Effective mass along ∇x from the ground state's density, in a hexagonal lattice with plane group p6

In the infinite continuum, H = −∇² + (∇²√ρ)/√ρ has ground state √ρ, where

ρ = 1 − 0.3 C₁ + 0.15 C₂ + 0.15 C₃
C₁ = cos x + cos y + cos(x − y)
C₂ = cos 2x + cos 2y + cos(2x − 2y)
C₃ = cos(3x − 2y) + cos(2x + y) + cos(x − 3y)

The coordinates are the phases of the reciprocal basis vectors, in which ∇² = ∂x² + ∂x∂y + ∂y². For small k along ∇x the lowest band is φ|k|². Bound φ = m/m*, which is also a mean-field condensate's superfluid fraction at this density.

Bounds are rounded outwards (lower ones down, upper ones up). Percentages come from the printed numbers.

For periodic u, the state √ρ exp(iκ(x + u)) has energy κ²J, where J = ⟨ρ|∇(x + u)|²⟩ is a mean over the cell. The best u is exact to order κ², so φ = min J. Subdividing the cell proves 0.19 ≤ ρ ≤ 1.69, so φ ≥ 0.19. By Cauchy–Schwarz, any conserved current also gives a lower bound. A uniform one gives φ ≥ 1/⟨1/ρ⟩ ≥ 0.69. At fixed x, ρ averages to 1 − 0.3 cos x + 0.15 cos 2x, so the best u(x) gives the harmonic mean of that, φ ≤ 0.96.

Any u has a residual r = ∇·ρ∇(x + u), and correcting it would lower J by exactly ⟨r (−∇·ρ∇)⁻¹ r⟩. Replacing ρ there by its extremes puts the minimum between J − R/0.19 and J − R/1.69, where R = ⟨r (−∇²)⁻¹ r⟩. These 28 waves are needed, with −∇²f = tf:

wave | t | mean square
f₁ = sin x | 1 | 1/2
f₂ = sin(x − y) | 1 | 1/2
f₃ = sin y | 1 | 1/2
f₄ = sin 2x | 4 | 1/2
f₅ = sin(2x − 2y) | 4 | 1/2
f₆ = sin 2y | 4 | 1/2
f₇ = sin(3x − 2y) | 7 | 1/2
f₈ = sin(2x + y) | 7 | 1/2
f₉ = sin(x − 3y) | 7 | 1/2
f₁₀ = sin(2x − y) | 3 | 1/2
f₁₁ = sin(x + y) | 3 | 1/2
f₁₂ = sin(x − 2y) | 3 | 1/2
f₁₃ = sin(3x − y) | 7 | 1/2
f₁₄ = sin(2x − 3y) | 7 | 1/2
f₁₅ = sin(x + 2y) | 7 | 1/2
f₁₆ = sin 3x | 9 | 1/2
f₁₇ = sin(3x − 3y) | 9 | 1/2
f₁₈ = sin 3y | 9 | 1/2
f₁₉ = sin(4x − 2y) | 12 | 1/2
f₂₀ = sin(2x + 2y) | 12 | 1/2
f₂₁ = sin(2x − 4y) | 12 | 1/2
f₂₂ = sin(4x − 3y) | 13 | 1/2
f₂₃ = sin(3x + y) | 13 | 1/2
f₂₄ = sin(x + 3y) | 13 | 1/2
f₂₅ = sin(x − 4y) | 13 | 1/2
f₂₆ = sin 4x | 16 | 1/2
f₂₇ = sin(5x − 2y) | 19 | 1/2
f₂₈ = sin(4x + y) | 21 | 1/2

∇x·∇C₁ = −f₁ − 0.5 f₂ − 0.5 f₃, ∇x·∇C₂ = −2 f₄ − f₅ − f₆ and ∇x·∇C₃ = −2 f₇ − 2.5 f₈ + 0.5 f₉. So u = 0 has r = 0.3 f₁ + 0.15 f₂ + 0.15 f₃ − 0.3 f₄ − 0.15 f₅ − 0.15 f₆ − 0.3 f₇ − 0.375 f₈ + 0.075 f₉ and R = 0.3²×(1/2)/1 + 0.15²×(1/2)/1 + 0.15²×(1/2)/1 + 0.3²×(1/2)/4 + 0.15²×(1/2)/4 + 0.15²×(1/2)/4 + 0.3²×(1/2)/7 + 0.375²×(1/2)/7 + 0.075²×(1/2)/7 ≈ 0.1013, giving 0.46 ≤ φ ≤ 0.95, which gains nothing from below. Next vary u in f₁, f₂, f₃ and f₄.

−∇·(C₁∇f₁) = (1/4) f₂ + (1/4) f₃ + f₄ + (3/4) f₁₀ + (3/4) f₁₁
−∇·(C₂∇f₁) = (1/2) f₁ + f₇ + f₁₅ + (3/2) f₁₆
−∇·(C₃∇f₁) = (1/2) f₅ + (3/4) f₁₁ + (1/4) f₁₄ + (3/4) f₁₈ + (3/2) f₁₉ + (7/4) f₂₃
−∇·(C₁∇f₂) = (1/4) f₁ − (1/4) f₃ + f₅ + (3/4) f₁₀ + (3/4) f₁₂
−∇·(C₂∇f₂) = (1/2) f₂ + f₉ + f₁₃ + (3/2) f₁₇
−∇·(C₃∇f₂) = −(1/2) f₆ + (3/4) f₁₀ − (1/4) f₁₅ + (3/4) f₁₆ + (3/2) f₂₁ + (7/4) f₂₂
−∇·(C₁∇f₃) = (1/4) f₁ − (1/4) f₂ + f₆ + (3/4) f₁₁ − (3/4) f₁₂
−∇·(C₂∇f₃) = (1/2) f₃ + f₈ − f₁₄ + (3/2) f₁₈
−∇·(C₃∇f₃) = (1/2) f₄ − (3/4) f₁₂ + (1/4) f₁₃ − (3/4) f₁₇ + (3/2) f₂₀ − (7/4) f₂₅
−∇·(C₁∇f₄) = f₁ + (5/2) f₈ + (3/2) f₁₀ + (3/2) f₁₁ + (5/2) f₁₃ + 3 f₁₆
−∇·(C₂∇f₄) = f₅ + f₆ + 3 f₁₉ + 3 f₂₀ + 4 f₂₆
−∇·(C₃∇f₄) = (1/2) f₃ + (3/2) f₁₇ + (5/2) f₂₄ + 4 f₂₇ + (9/2) f₂₈

With coefficients c₁, c₂, c₃ and c₄, J = 1 − 0.3 c₁ − 0.15 c₂ − 0.15 c₃ + 0.3 c₄ + 0.5375 c₁² − 0.075 c₁c₂ − 0.075 c₁c₃ − 0.3 c₁c₄ + 0.5375 c₂² + 0.075 c₂c₃ + 0.5375 c₃² + 0.075 c₃c₄ + 2 c₄². Near its minimum, u = 0.28 f₁ + 0.15 f₂ + 0.15 f₃ − 0.06 f₄ has J ≈ 0.926 and
r = 0.0035 f₁ − 0.0015 f₂ + 0.003 f₃ + 0.01275 f₄ − 0.117 f₅ − 0.08475 f₆ − 0.342 f₇ − 0.4425 f₈ + 0.0525 f₉ + 0.052875 f₁₀ + 0.03825 f₁₁ + 0.016875 f₁₂ − 0.073125 f₁₃ + 0.012 f₁₄ − 0.036375 f₁₅ − 0.133875 f₁₆ − 0.003375 f₁₇ − 0.06525 f₁₈ − 0.036 f₁₉ − 0.00675 f₂₀ − 0.03375 f₂₁ − 0.039375 f₂₂ − 0.0735 f₂₃ + 0.0225 f₂₄ + 0.039375 f₂₅ + 0.036 f₂₆ + 0.036 f₂₇ + 0.0405 f₂₈.
Then R ≈ 0.0282 (its largest parts being 50% from f₈, 30% from f₇ and 6.1% from f₅), so 0.77 ≤ φ ≤ 0.91. The best u has the symmetry of ∇x·∇ρ, and all such waves up to a cutoff give:

symmetrized waves in u | J ≤ | φ ≥ | φ ≤ | width/(1 − φ) | time
15 with t ≤ 7 | 0.898 | 0.859 | 0.894 | 31% | 3 ms
36 with t ≤ 19 | 0.8900 | 0.8796 | 0.8889 | 8.2% | 0.9 ms
81 with t ≤ 43 | 0.8870 | 0.8857 | 0.8868 | 0.97% | 0.9 ms
180 with t ≤ 97 | 0.886514 | 0.886458 | 0.886508 | 0.044% | 2 ms
384 with t ≤ 211 | 0.88649690 | 0.88649601 | 0.88649680 | 0.00070% | 16 ms

So 1.1280356 ≤ m*/m ≤ 1.1280367. Second order in ρ − 1 gives 1 − 0.1013, which is provably too high, by about 11% of 1 − φ.

Changing the modulation gives:

ρ | second order | certified φ
1 − 0.15 C₁ + 0.075 C₂ + 0.075 C₃ | 0.975 | [0.974, 0.975]
1 + 0.15 C₂ + 0.15 C₃ | 0.966 | [0.966, 0.967]
1 − 0.3 C₁ + 0.15 C₃ | 0.916 | [0.903, 0.904]
1 − 0.3 C₁ + 0.15 C₂ | 0.916 | [0.920, 0.921]